The muonic molecule ddμ with rounded masses: a moment bootstrap for the energy, and which identities to add

Particles 1, 2 and 3 move with masses 18, 18 and 1 and charges 1, 1 and −1, and their centre of mass is at rest. The distances of 1 and 2 from 3 are a and b, and from each other u. Throughout, ∇² stands for Σ∇ᵢ²/mᵢ and ∇f·∇g for Σ∇ᵢf·∇ᵢg/mᵢ, summed over the moving particles. E is the ground-state energy. In units with ħ = 1, in which the Coulomb energy of unit charges at unit distance is 1,
  H = −∇²/2 + V, with V = −1/a − 1/b + 1/u.
A large variational calculation gives E ≈ −0.531702 (computed), and the continuum starts at −9/19. The task is to prove a lower bound without a basis set.

The configurations are |a − b| ≤ u ≤ a + b. The cosines of the triangle's angles at 1, 2 and 3 are c₁ = (a² + u² − b²)/(2au), c₂ = (b² + u² − a²)/(2bu) and c = (a² + b² − u²)/(2ab). The lowest state is unique and has no nodes, so it is a function of a, b and u that is symmetric in a and b. With Δ = ∇²,
  |∇a|² = 19/18, |∇b|² = 19/18, |∇u|² = 1/9, ∇a·∇b = c, ∇a·∇u = c₁/18, ∇b·∇u = c₂/18, Δa = 19/(9a), Δb = 19/(9b), Δu = 2/(9u).

Let ψ be the lowest state, ⟨X⟩ the mean of X with weight |ψ|², and g = ∇ ln ψ. For any function f, ⟨f(H − E)⟩ = 0, which after integrating by parts reads
  ⟨f|g|²/2 + f(V − E) − Δf/4⟩ = 0.
For any vector field Y, integrating by parts gives
  ⟨Y·g + div Y/2⟩ = 0,
where div(h∇v) = ∇h·∇v + hΔv. Here Y and ∇f must stay bounded near the charges, have no jumps, and grow at most like a power, so that no boundary term is left. The bootstrap keeps a few of these identities, forgets that they come from a wave function, and allows any probability distribution of the configuration and of g that satisfies them. The bound is the lowest energy of any allowed distribution. An identity that this distribution already satisfies can't improve it alone. One that it violates may not either, if other distributions tie with it. To prove a bound, add the identities with multipliers, so that f and Y become sums, and κ multiplies the virial theorem, ⟨|g|²/2 − V′/2⟩ = 0, where V′ is the derivative of V with respect to a dilation, which multiplies each term by its degree in length. Completing the square in g gives
  ⟨f(V − E) − κV′/2 − Δf/4 + div Y/2 − |Y|²/(2(f + κ))⟩ ≤ 0, provided that f ≥ 0 and f + κ ≥ 0.
So if the function in these brackets is nowhere negative with E₀ in place of E, then (E − E₀)⟨f⟩ ≥ 0, and E ≥ E₀. “Proved” means that this was verified rigorously for all configurations by Bernstein subdivision. Proved bounds are rounded down, and the gaps and their percentages come from the bounds and E as printed. Limits are for ε → 0⁺, and a vanishing probability can still add to a mean that is large there. The distributions are rounded, so they meet even the kept identities only to within about 3% of their terms.

Each round scans a list of 19 simple identities for single additions, taking each f with its matching Y. It also looks for groups, by adding all the identities up to some degree and, if they gain, dropping the least useful in turn. It sets aside additions that gain too little, are numerically doubtful, or would bring more than 8 new identities or 20 in all. Of the rest it keeps the one with the largest estimate of ln(old gap/new gap)/(n + 1), even if another has a better bound. Here n is the number of identities added, and the gap is to the computed E. Any other additions shown are picked afterwards, and only if their bounds are worse and don't nearly tie. The tests on the distributions also come afterwards, and play no part in the choice.

Start with (1) and (2):
  (1) f = 1: ⟨|g|²⟩/2 − ⟨1/a⟩ − ⟨1/b⟩ + ⟨1/u⟩ − E = 0.
  (2) Y = ∇a + ∇b: ⟨∇a·g⟩ + ⟨∇b·g⟩ + 19⟨1/a⟩/18 + 19⟨1/b⟩/18 = 0.
With f = 1 and Y = 0.95∇a + 0.95∇b, E ≥ −1.86 is proved, which leaves a gap of 1.3 to the computed E.
The allowed distribution with the lowest energy is about this one (computed), which no wave function has:
  probability 1 at a = 1/ε + 2, b = 2, u = 1/ε (particle 1 far away, in line on the same side of 3), with g = −0.95∇a − 0.95∇b
  probability 3.2ε at a = 2 + ε, b = ε, u = 2 (particle 2 at 3, in line on the same side of 3), with g = −0.95∇a − 0.95∇b

Round 1. Some of the candidate identities, tested on this distribution with E = −1.86:
  (3) The virial theorem, from ⟨[H, G]⟩ = 0 for the generator G of dilations: ⟨|g|²⟩/2 − ⟨1/a⟩/2 − ⟨1/b⟩/2 + ⟨1/u⟩/2 = 0.
    Here the left side is 1.86 + 0 − 1.85 + 0 ≈ 0.01.
  (4) f = a² + b²: ⟨(a² + b²)|g|²⟩/2 − 19/6 − ⟨a²/b⟩ + ⟨a²/u⟩ − ⟨a⟩ − ⟨b²/a⟩ + ⟨b²/u⟩ − ⟨b⟩ − E⟨a² + b²⟩ = 0.
    Here the left side tends to +∞.
  (5) Y = a²∇b + b²∇a: ⟨b²∇a·g⟩ + ⟨a²∇b·g⟩ + 19⟨a²/b⟩/18 + 19⟨b²/a⟩/18 + ⟨ac⟩ + ⟨bc⟩ = 0.
    Here the left side tends to −∞.
  (6) Y = a²∇a + b²∇b: ⟨a²∇a·g⟩ + ⟨b²∇b·g⟩ + 19⟨a⟩/9 + 19⟨b⟩/9 = 0.
    Here the left side tends to −∞.
  (7) Y = ∇u: ⟨∇u·g⟩ + ⟨1/u⟩/9 = 0.
    Here the left side is 0 + 0 ≈ 0.00.
  (8) f = a + b: ⟨(a + b)|g|²⟩/2 − 19⟨1/a⟩/36 − 19⟨1/b⟩/36 − 2 − ⟨a/b⟩ + ⟨a/u⟩ − ⟨b/a⟩ + ⟨b/u⟩ − E⟨a + b⟩ = 0.
    Here the left side tends to +∞.
  (9) Y = a∇b + b∇a: ⟨b∇a·g⟩ + ⟨a∇b·g⟩ + 19⟨a/b⟩/18 + 19⟨b/a⟩/18 + ⟨c⟩ = 0.
    Here the left side tends to −∞.
Adding identities to those kept so far would give (computed):
  (3): no gain (meaning under about 1% of what is left to gain)
  (4), (5) and (6): E ≥ −0.74
  (7): no gain
  (8) and (9): E ≥ −0.70
Keep (8) and (9). With f = 1 + 1.76a + 1.76b and Y = (1.96 + 2b)∇a + (1.96 + 2a)∇b, E ≥ −0.698 is proved, which leaves a gap of 0.17.
The allowed distribution with the lowest energy is about this one (computed), which no wave function has:
  probability 0.62 at a = 3.5, b = 0.8, u = 2.7 (in line on the same side of 3), with g = −0.415∇a − 1.05∇b
  probability 0.38 at a = 0.6, b = 0.6, u = 1 (113° apart as seen from 3), with g = −1.02∇a − 1.02∇b

Round 2. Some of the candidate identities, tested on this distribution with E = −0.698:
  (7) as above.
    Here the left side is −0.0140 + 0.0677 ≈ 0.0537.
  (10) f = u: ⟨u|g|²⟩/2 − ⟨1/u⟩/18 + 1 − ⟨u/a⟩ − ⟨u/b⟩ − E⟨u⟩ = 0.
    Here the left side is 2.12 − 0.03 + 1.00 − 1.11 − 2.73 + 1.43 ≈ 0.68.
  (11) Y = u∇a + u∇b: ⟨u∇a·g⟩ + ⟨u∇b·g⟩ + ⟨c₁ + c₂⟩/36 + 19⟨u/a⟩/18 + 19⟨u/b⟩/18 = 0.
    Here the left side is −2.75 − 2.81 + 0.02 + 1.17 + 2.88 ≈ −1.49.
  (12) Y = u∇u: ⟨u∇u·g⟩ + 1/6 = 0.
    Here the left side is 0.023 + 0.167 ≈ 0.190.
  (13) Y = a∇a + b∇b: ⟨a∇a·g⟩ + ⟨b∇b·g⟩ + 19/6 = 0.
    Here the left side is −3.38 − 0.91 + 3.17 ≈ −1.12.
  (3) as above.
    Here the left side is 0.951 − 0.405 − 0.704 + 0.305 ≈ 0.147.
  (14) Y = a∇u + b∇u: ⟨(a + b)∇u·g⟩ + ⟨c₁ + c₂⟩/36 + ⟨a/u⟩/9 + ⟨b/u⟩/9 = 0.
    Here the left side is 0.051 + 0.018 + 0.115 + 0.046 ≈ 0.230.
Adding identities to those kept so far would give (computed):
  (7), (10), (11), (12) and (13): E ≥ −0.581
  (7): E ≥ −0.686
  (3): E ≥ −0.684
  (14): E ≥ −0.682
Keep (7), (10), (11), (12) and (13). Leaving one of them out would give, for example (computed):
  (7), (10), (11) and (12) alone: E ≥ −0.646
  (7), (10), (11) and (13) alone: E ≥ −0.605
With f = 1 + 0.005a + 0.005b + 2.44u and Y = (1.4 − 1.1a + 1.1b + 1.22u)∇a + (1.4 + 1.1a − 1.1b + 1.22u)∇b + (3u − 5)∇u, E ≥ −0.583 is proved, which leaves a gap of 0.051.

Round 3. Some of the candidate identities:
  (15) f = au + bu: ⟨(au + bu)|g|²⟩/2 − ⟨c₁ + c₂⟩/36 − ⟨a/u⟩/18 − 19⟨u/a⟩/36 − ⟨b/u⟩/18 − 19⟨u/b⟩/36 + ⟨a⟩ − ⟨au/b⟩ − ⟨bu/a⟩ + ⟨b⟩ − 2⟨u⟩ − E⟨au + bu⟩ = 0.
  (16) Y = au∇b + bu∇a: ⟨bu∇a·g⟩ + ⟨au∇b·g⟩ + 19⟨au/b⟩/18 + 19⟨bu/a⟩/18 + ⟨ac₂⟩/36 + ⟨bc₁⟩/36 + ⟨uc⟩ = 0.
  (17) Y = au∇a + bu∇b: ⟨au∇a·g⟩ + ⟨bu∇b·g⟩ + 19⟨u⟩/6 + ⟨ac₁⟩/36 + ⟨bc₂⟩/36 = 0.
Adding identities to those kept so far would give (computed):
  (3): no gain
  (15), (16) and (17): E ≥ −0.572
  (4), (5) and (6): E ≥ −0.555
  (14): no gain
Keep (4), (5) and (6). With f = 1 − 0.163a − 0.163b + 0.96u + 0.1041a² + 0.1041b² and Y = (0.869 − 0.34a + 0.37b + 0.4u + 0.007a² + 0.1b²)∇a + (0.869 + 0.37a − 0.34b + 0.4u + 0.1a² + 0.007b²)∇b + (2u − 4.2)∇u, E ≥ −0.556 is proved, which leaves a gap of 0.024.
The allowed distribution with the lowest energy is about this one (computed), which no wave function has:
  probability 0.751 at a = 3.04, b = 1.48, u = 2.69 (62° apart as seen from 3), with g = −0.432∇a − 0.869∇b − 0.292∇u
  probability 0.13 at a = 1, b = 0.36, u = 1.15 (106° apart as seen from 3), with g = −0.571∇a − 0.839∇b + 0.95∇u
  probability 0.11 at a = 3.95, b = 0.35, u = 4.3 (in line on opposite sides of 3), with g = −0.25∇a − 0.906∇b − 0.726∇u
  probability 0.009 at a = 1.9, b = 1.1, u = 0.8 (in line on the same side of 3), with g = −0.616∇a − 1.06∇b + 1.46∇u
  probability 1.5ε⁴ at a = 1/ε² + 1/ε, b = 1/ε, u = 1/ε² (both far away, in line on the same side of 3), with g = −0.067∇a − 0.961∇b
  probability 0.015ε² at a = ε + ε², b = ε², u = ε (both at 3, in line on the same side of 3), with g = −0.87∇a − 0.87∇b + 4.2∇u

Round 4. Some of the candidate identities, tested on this distribution with E = −0.556:
  (16) as above.
    Here the left side is −2.5 − 10.0 + 10.5 + 1.1 + 0.02 + 0.03 + 0.4 ≈ −0.5.
  (18) Y = a²∇u + b²∇u: ⟨(a² + b²)∇u·g⟩ + ⟨a²/u⟩/9 + ⟨b²/u⟩/9 + ⟨ac₁⟩/18 + ⟨bc₂⟩/18 = 0.
    Here the left side is −0.629 + 0.348 + 0.071 + 0.143 + 0.004 ≈ −0.063.
  (14) as above.
    Here the left side is −0.240 + 0.030 + 0.120 + 0.053 ≈ −0.037.
  (3) as above.
    Here the left side is 0.616 − 0.205 − 0.603 + 0.215 ≈ 0.023.
Adding identities to those kept so far would give (computed):
  (16): no gain
  (18): no gain
  (3) and (14): E ≥ −0.5483
  (3): E ≥ −0.5518
  (14): E ≥ −0.5533
Keep (3) and (14). With f = 1 − 0.106a − 0.106b + 1.33u + 0.38a² + 0.38b², Y = (1.8441 − 0.1a + 0.69b + 0.47u + 0.028a² + 0.36b²)∇a + (1.8441 + 0.69a − 0.1b + 0.47u + 0.36a² + 0.028b²)∇b + (−9.9 − 1.4a − 1.4b + 6.3u)∇u and κ = 2, E ≥ −0.549 is proved, which leaves a gap of 0.017.

Round 5. Some of the candidate identities:
  (19) Y = ab∇a + ab∇b: ⟨ab∇a·g⟩ + ⟨ab∇b·g⟩ + ⟨a(19 + 6c)⟩/12 + ⟨b(19 + 6c)⟩/12 = 0.
Adding identities to those kept so far would give (computed):
  (15) and (17): E ≥ −0.5441
  (18): E ≥ −0.5482
  (19): no gain
Keep (15) and (17). Leaving one of them out would give, for example (computed):
  (15) alone: no gain
  (17) alone: E ≥ −0.5481
With f = 1 − 0.33a − 0.33b + 1.21u + 0.2342a² − 0.076au + 0.2342b² − 0.076bu, Y = (1.069 − 0.32a + 0.34b + 0.455u + 0.091a² − 0.08au + 0.15b²)∇a + (1.069 + 0.34a − 0.32b + 0.455u + 0.15a² + 0.091b² − 0.08bu)∇b + (−5.24 − 0.3a − 0.3b + 2.84u)∇u and κ = 0.6, E ≥ −0.5446 is proved, which leaves a gap of 0.013.
One more round was tried, but did not end in a better proved bound.

With 16 identities, the gap is 0.97% of the first one, and 22% of the binding energy.